A donor near a hard surface in a strong magnetic field

A unit charge sits at the origin, and the electron is kept to −1 < z by a hard wall, with no image forces. In effective atomic units the nonrelativistic electron has H = ½(p + A)² − 500 − 1/r, with A = 500(−y, x, 0), so B = 1000, and the lowest Landau level is at 0. In the 3D continuum, enclose E, the second level with L_z = 0.

Bounds, including those on constants and percentages, are rounded outwards (lower ones down, upper ones up), as are the least and greatest depths. Gaps and percentages come from the printed numbers.

The Landau level n costs 1000n. Let Vₙ(z) be the attraction's element between levels 0 and n. A unit charge at the origin has V₀ = √500·g, with ζ = √500·|z| and g = √π exp(ζ²) erfc ζ. That peaks at √(500π) ≤ 39.7, where (Vₙ/V₀)² = 1/4, 9/64 and 25/256 for n = 1, 2, 3, and falls as 1/|z| − 0.001/|z|³. On n ≥ 1, a computed matrix norm gives 1/r ≤ 1.61n√B, so the attraction uses at most 1.61/√1000 ≤ 0.051 of those levels' cost. Completing the square on them puts E between the second levels of the 1D wells V₀ and
  W = V₀ + Y/0.949,  Y = Σ Vₙχₙ over all n ≥ 1.
Freezing z gives χₙ = Vₙ/(1000n), and Schur's test allows the smoothed χₙ = (1000n + ½p_z²)⁻¹Vₙ, taken on the whole line. The table's Y is summed from unrounded Vₙ.
z | axial attraction | V₀ | V₁ | V₂ | frozen Y | smoothed Y
0 | ∞ | 39.6 | 19.8 | 15 | 0.69 | 0.35
0.01 | 100 | 31.3 | 12.2 | 7.8 | 0.20 | 0.16
0.02 | 50.0 | 25.5 | 7.86 | 4.2 | 0.075 | 0.076
0.04 | 25.0 | 18.2 | 3.61 | 1.4 | 0.014 | 0.019
0.08 | 12.5 | 11.1 | 1.06 | 0.23 | 0.0011 | 0.0018
0.2 | 5.00 | 4.88 | 0.109 | 0.0068 | 1.2e-5 | 1.4e-5
0.8 | 1.25 | 1.25 | 0.00194 | 8.9e-6 | 3.7e-9 | 3.8e-9

The nodes of u″ = −q²u, q² = 2(depth + ε), count the levels below ε. Take ε = −0.834 with the frozen W's greatest depth in each step, and ε = −0.211 with V₀'s least. Start from u(−1) = 0, and carry q and u′/u unrounded.
z | greatest | q | final u′/u | least | q | final u′/u
−1 to −0.3 | 3.31 | 2.23 | 0.0291 | 0.998 | 1.25 | 1.04
−0.3 to −0.15 | 6.42 | 3.34 | −1.79 | 3.29 | 2.48 | 0.0619
−0.15 to −0.06 | 13.9 | 5.11 | −5.24 | 6.39 | 3.52 | −1.08
−0.06 to −0.01 | 31.6 | 7.84 | −11.7 | 13.8 | 5.21 | −2.62
−0.01 to 0.1 | 40.4 | 8.90 | 26.0 (after a node) | 9.18 | 4.24 | −6.89
0.1 to 0.4 | 9.22 | 4.10 | 0.771 | 2.48 | 2.13 | 6.04 (after a node)
0.4 to 0.6 | 2.5 | 1.83 | 0.0633 | 1.66 | 1.70 | 2.41
0.6 to 0.8 | 1.67 | 1.29 | −0.275 | 1.24 | 1.43 | 1.33
0.8 to 1 | 1.26 | 0.923 | −0.474 | 0.996 | 1.25 | 0.792
1 to 1.2 | 1 | 0.576 | −0.598 | 0.832 | 1.11 | 0.465
1.2 to 1.5 | 0.836 | 0.0632 | −0.730 | 0.664 | 0.952 | 0.162
1.5 to 1.9 | 0.667 | 0.578i | −0.839 | 0.524 | 0.791 | −0.0911
1.9 to 2.4 | 0.527 | 0.784i | −0.910 | 0.416 | 0.640 | −0.318
2.4 to 3.2 | 0.418 | 0.912i | −0.902 | 0.312 | 0.449 | −0.664
Beyond 3.2 the depths 0.314 and 0 add a node if u′/u < −1.02 and −0.650. With 1 and 2 nodes, −0.834 ≤ E ≤ −0.211.

With fine steps, and χ₁ to χ_N smoothed and used in the trial f(z)(|0⟩ + Σχₙ|n⟩):
N | lower | upper | gap/binding | seconds
0 | −0.37358 | −0.37331 | 0.072% | 0.3
1 | −0.37355 | −0.37341 | 0.037% | 0.3
3 | −0.373534 | −0.373444 | 0.024% | 0.3
10 | −0.373530 | −0.373454 | 0.020% | 0.3
40 | −0.373530 | −0.373456 | 0.020% | 0.3
Relative gaps use the electron's binding energy at the best upper bound, 0.373456. The adiabatic approximation, which keeps V₀ alone, has its level between −0.373378 and −0.373318. So the fine steps account for a gap of at most 0.017%, and that approximation misses between 0.020% and 0.057% of the binding.

The adiabatic state has ⟨V₀⟩ ≈ 0.769, ⟨z⟩ ≈ 2.0 and √⟨z²⟩ ≈ 2.25 (uncertified), and rms distance from the axis √(2/1000) ≈ 0.0447.

Varying B:
B | lower | upper
1000 | −0.373530 | −0.373456
3000 | −0.388938 | −0.388871
7000 | −0.398365 | −0.398299
15000 | −0.405517 | −0.405450
30000 | −0.411175 | −0.411107